Thermal correlation of the spin-½ Kitaev model on the martini lattice at T = 8

The infinite martini lattice has sites A, B, C and D in each cell (x,y). With a bare letter meaning cell 0, the bonds of type 1 are the translates of A–B and C–D; those of type 2 are the translates of A–C and B–D(−1,0); those of type 3 are the translates of A–D(0,−1) and B–C. Each site has Pauli matrices X, Y, Z, and H is the sum of XᵢXⱼ over bonds of type 1, YᵢYⱼ over bonds of type 2 and ZᵢZⱼ over bonds of type 3. Bound ⟨X₁X₂⟩, where spin 1 is on A and spin 2 is on B, in any equilibrium state at temperature T = 8 that has all of H's symmetries.

Bounds are rounded outwards (lower ones down, upper ones up), and the gaps between them come from the printed numbers.

In equilibrium no local operator a can lower the free energy, which gives the energy–entropy balance ⟨a†[H,a]⟩/T ≥ ⟨a†a⟩ ln(⟨a†a⟩/⟨aa†⟩). The right side is convex, and so at least its tangent (1 + t)⟨a†a⟩ − c⟨aa†⟩ whenever c ≥ eᵗ.

Number the nearby sites 3 = C, 4 = D(0,−1), 5 = D(−1,0). Then [H, X₁] = −2iZ₁Y₃ + 2iY₁Z₄ and [H, Z₁] = −2iY₁X₂ + 2iX₁Y₃, and so on. Symmetry, with complex conjugation, reduces the averages needed below to m₁ = ⟨X₁X₂⟩, m₂ = ⟨Z₁Z₂⟩, m₃ = ⟨Z₁Z₄⟩ and m₄ = ⟨Z₂Z₄⟩. Each inequality is scaled to whole numbers.

For a lower bound:
a = −iY₂ + X₁Z₂ − iY₁ + Z₁X₂ has ⟨a†a⟩ = 4 − 4m₁ + 8m₂, ⟨aa†⟩ = 4 + 4m₁ and ⟨a†[H,a]⟩ = 8 − 16m₁ + 8m₂ − 8m₃ − 8m₄, and with t = 1/2, c = 5/3 gives 5 + 32m₁ − 33m₂ − 3m₃ − 3m₄ ≥ 0.
a = −iY₂ + X₁Z₂ + iY₁ − Z₁X₂ has ⟨a†a⟩ = 4 − 4m₁ − 8m₂, ⟨aa†⟩ = 4 + 4m₁ and ⟨a†[H,a]⟩ = 8 − 16m₁ − 8m₂ − 8m₃ + 8m₄, and with t = 1/2, c = 5/3 gives 5 + 32m₁ + 33m₂ − 3m₃ + 3m₄ ≥ 0.
Added with weights 1, 1, these make 10 + 64m₁ − 6m₃ ≥ 0. As no m exceeds 1 in size, m₁ ≥ −1/4.

For an upper bound:
a = −iY₂ − X₁Z₂ has ⟨a†a⟩ = 2 + 2m₁, ⟨aa†⟩ = 2 − 2m₁ and ⟨a†[H,a]⟩ = −4 − 8m₁ − 4m₃, and with t = 0, c = 1 gives −1 − 10m₁ − m₃ ≥ 0.
As no m exceeds 1 in size, m₁ ≤ 0.

Imposing this for every a on k connected sites, at 12 equally spaced t up to ±0.55, with stationarity and positive density matrices on k + 1 sites, is a semidefinite program. Gaps are relative to the size of a 14-site cluster's uncertified −0.12.
k | shapes of k sites | unknown averages | m₁ ≥ | m₁ ≤ | gap | time
1 | 2 | 4 | −1.000 | 0.003 | 836% | 0.2 s
2 | 2 | 9 | −0.157 | −0.094 | 53% | 0.2 s
3 | 3 | 87 | −0.137 | −0.105 | 27% | 2 s

At k = 3, the range is [−0.578, 0.578] without the balance inequalities, [−0.190, −0.103] with only the negative t, [−0.137, −0.091] with only the positive t, and [−0.137, −0.103] with four t up to ±0.45. Leaving out stationarity changes neither end by as much as 0.001. At other temperatures, with the t spaced to suit, it is [−0.033, −0.030] at T = 32, [−0.067, −0.058] at T = 16, [−0.277, −0.169] at T = 4 and [−0.467, −0.227] at T = 2.